Three protons and six neutrons in the 0f7/2 shell with pairing and a hexadecapole force: bounds on the lowest I = 5/2, T = 3/2 level

Three protons and six neutrons occupy one j = 7/2 orbit, a finite basis of 16 states, as in the simplest model of ⁴⁹V on a ⁴⁰Ca core. In MeV,
H = −1.5 n₀ − 0.37 n₁ + 0.33 n₂ + 0.44 n₃ − 0.11 n₄ − 0.45 n₅ + 0.33 n₆ − 0.07 n₇,
where n_J counts the pairs of angular momentum J = 0, …, 7 (isospin 1 for even J, 0 for odd). The pair energies are those of a hexadecapole–hexadecapole attraction, rounded, with a further 0.5 MeV of attraction for J = 0. Bound E, the lowest of the eleven levels with total spin I = 5/2 and isospin T = 3/2.

Bounds are rounded outwards (lower ones down, upper ones up), and the certificate's collected terms down. Gaps and percentages come from the printed numbers.

⟨H⟩ depends only on the mean n_J ≥ 0, so minimizing it under any conditions that every state obeys bounds E from below. There are 9·8/2 = 36 pairs, so E ≥ 36·(−1.5) = −54. Written as a sum over pairs, T² fixes Y = n₀ + n₂ + n₄ + n₆ at T(T + 1)/2 + 3·9·7/8 = 51/2. Likewise I² fixes X = 2 n₁ + 6 n₂ + 12 n₃ + 20 n₄ + 30 n₅ + 42 n₆ + 56 n₇ at I(I + 1) + 9·7·j(j + 1) = 35/4 + 3969/4 = 1001. These sum rules give −20.99, at n₀ = 47/3, n₆ = 59/6 and n₇ = 21/2.

The square of the rank-k multipole operator (k = 2, …, 7) can't be negative. Recoupled into pairs, it is G_k = 9 + 2 Σ R_k(J) n_J ≥ 0, with R_k(J) = −8(−1)^J{7/2 7/2 J; 7/2 7/2 k} (a 6j symbol). The isovector one (k ≥ 1) is G′_k = 27 + 2 (Σ_(J even) − 3 Σ_(J odd)) R_k(J) n_J ≥ 0. The seven holes form pairs too. In a channel of w = 2J + 1 (singlet) or 3(2J + 1) (triplet) states, reordering the operators counts h_J = n_J + w(1 − 2·9/16) ≥ 0 of them, so n₀ ≥ 3/8, n₁ ≥ 3/8, n₂ ≥ 15/8, n₃ ≥ 7/8, n₄ ≥ 27/8, n₅ ≥ 11/8, n₆ ≥ 39/8 and n₇ ≥ 15/8. The SO(5) quasi-spin Casimir gives n₀ = [(9 − v)(13 − v)/4 + t(t + 1) − 15/4]/8 at seniority v and reduced isospin t. State counting allows (v, t) = (3, 3/2), (3, 1/2), (5, 3/2) and (5, 1/2), with n₀ = 15/8, 3/2, 1 and 5/8, so 5/8 ≤ n₀ ≤ 15/8.

Of these 23 inequalities the minimum violates 13. Each step imposes the violated one that raises the bound most. Only the closest runners-up are named, and bounds come from the unrounded minima.
1. Imposing n₀ ≤ 15/8 gives E ≥ −7.02, at n₀ = 15/8, n₄ = 189/8, n₅ = 119/52 and n₇ = 427/52. In its place, G₇ (which was −22) would give −9.85, G₅ (which was −24) would give −9.86 and G₃ (which was −28) would give −14.97.
2. G₅ = 9 − (6006 n₀ + 286 n₁ − 3146 n₂ + 78 n₃ + 2678 n₄ − 2178 n₅ + 742 n₆ − 98 n₇)/3003 is −13.9 there. Imposing G₅ ≥ 0 gives E ≥ −5.27, at n₀ = 15/8, n₂ ≈ 0.828, n₄ ≈ 12.56, n₅ = 21/2 and n₆ ≈ 10.23. In its place, n₂ ≥ 15/8 would give −5.81, n₃ ≥ 7/8 would give −6.01 and G′₁ (which was −32) would give −6.35.
3. G′₅ = 27 − (6006 n₀ − 858 n₁ − 3146 n₂ − 234 n₃ + 2678 n₄ + 6534 n₅ + 742 n₆ + 294 n₇)/3003 is −12.5 there. Imposing G′₅ ≥ 0 gives E ≥ −3.90, at n₀ = 15/8, n₂ ≈ 3.61, n₄ ≈ 13.32, n₅ ≈ 6.00, n₆ ≈ 6.69 and n₇ ≈ 4.50. In its place, G₂ (which was −13) would give −3.97.
4. Imposing n₃ ≥ 7/8 gives E ≥ −3.04, at n₀ = 15/8, n₂ ≈ 3.109, n₃ = 7/8, n₄ ≈ 12.312, n₅ ≈ 6.076, n₆ ≈ 8.205 and n₇ ≈ 3.549. In its place, G′₁ (which was −7.1) would give −3.77.
5. Imposing n₁ ≥ 3/8 gives E ≥ −2.93, at n₀ = 15/8, n₁ = 3/8, n₂ ≈ 2.83, n₃ = 7/8, n₄ ≈ 11.76, n₅ ≈ 6.15, n₆ ≈ 9.03 and n₇ ≈ 3.10. In its place, G₂ (which was −1.0) would give −2.93.
6. G₂ = 9 + (210 n₀ + 170 n₁ + 98 n₂ + 10 n₃ − 70 n₄ − 110 n₅ − 70 n₆ + 98 n₇)/105 is −1.3 there. Imposing G₂ ≥ 0 gives E ≥ −2.80, at n₀ = 15/8, n₁ = 3/8, n₂ ≈ 3.11, n₃ = 7/8, n₄ ≈ 11.83, n₅ ≈ 5.70, n₆ ≈ 8.68 and n₇ ≈ 3.55.
Now all 23 hold, and G′₅ is no longer tight. For a certificate, subtract the conditions with rounded multipliers, collect terms, and give all 36 pairs the lowest coefficient:
H ≥ H − 1.141 (15/8 − n₀) − 0.2364 G₅ − 1.185 h₃ − 0.3656 h₁ − 0.1029 G₂ − 0.8138 (Y − 51/2) − 0.01307 (X − 1001)
≥ 29.8158 − 0.9058 n₀ − 0.9059 n₁ − 0.9060 n₂ − 0.9055 n₃ − 0.9058 n₄ − 0.9058 n₅ − 0.9058 n₆ − 0.9057 n₇
≥ 29.8158 − 36·0.9060 ≥ −2.81. The unrounded certificate, which isn't printed, proves the stronger −2.80.
Leaving out one group at a time, the linear program falls to −3.96 without seniority, to −3.77 without the hole pairs, to −3.75 without the odd-rank G_k and to −2.93 without the even-rank G_k, and can spare the G′_k.

Trial states in this sector bound E from above. One of greatest G₂, with n_J ≈ 1.65, 1.21, 6.08, 2.12, 7.14, 2.10, 10.63, 5.07, gives E ≤ 1.45. The best I = 5/2, T = 3/2 vector in 117 determinants (50 ms), with n_J ≈ 1.63, 0.81, 4.98, 1.55, 8.24, 4.51, 10.65, 3.63, gives E ≤ −0.09. The best vector's excess of 2.72 MeV over −2.81 comes from the certificate's terms (multiplier times value in the unrounded state), led by 0.2364·4.24 for G₅ (37%), 1.185·0.679 for h₃ (30%), 0.1029·4.44 for G₂ (17%), 1.141·0.244 for (15/8 − n₀) (10%) and 0.3656·0.431 for h₁ (6%).

For O of the form a†a†a† (T1) or a†a†a (T2), the three-body terms of O†O + OO† ≥ 0 cancel, which leaves 37 matrix conditions on the n_J, of size ≤ 8. Step 6 violates 15, above all T2 at rank 5/2 and isospin 1/2. That one implies 2 n₀ + 130 n₁ + 60 n₂ + 135 n₃ − 30 n₄ − 36 n₅ − 6 n₆ + 9 n₇ ≥ 0, where step 6 has −223, and this cut alone gives −2.12. With all 37, a minimum (uncertified) has n_J ≈ 1.88, 1.34, 3.85, 0.88, 9.55, 4.60, 10.22, 3.69.
conditions | E ≥ | gap | time
sum rules | −20.99 | 1015% | <1 ms
linear program | −2.80 | 132% | 1 ms
+ T1 | −1.99 | 92% | 20 ms
+ T2 | −1.66 | 76% | 30 ms
Gaps to the upper bound are shares of the 2.06 MeV of binding below 1.97, the mean energy of all T = 3/2 states. So −1.66 ≤ E ≤ −0.09 MeV, with the lower bound from the T2 row, whose own certificate isn't printed.

Nearby spins have these numbers of levels, two lower bounds and upper bound.
I | levels | linear program | + T1, T2 | E ≤
1/2 | 4 | −2.47 | −1.28 | 0.24
3/2 | 9 | −2.86 | −1.72 | −0.79
5/2 | 11 | −2.80 | −1.66 | −0.09
7/2 | 13 | −3.48 | −2.13 | −1.29
9/2 | 14 | −2.59 | −1.47 | −0.65
11/2 | 14 | −2.44 | −1.32 | −0.07
13/2 | 12 | −1.85 | −0.74 | 0.39
15/2 | 11 | −2.08 | −0.89 | −0.03
The lowest T = 3/2 level lies at or below −1.29. Run on all 14 possible spins, listed or not, the linear program leaves I ≤ 17/2 for it, the least bound among the rest being −1.18 at I = 19/2. Adding T1 and T2 leaves 3/2 ≤ I ≤ 11/2, the least bound among the rest being −1.28 at I = 1/2.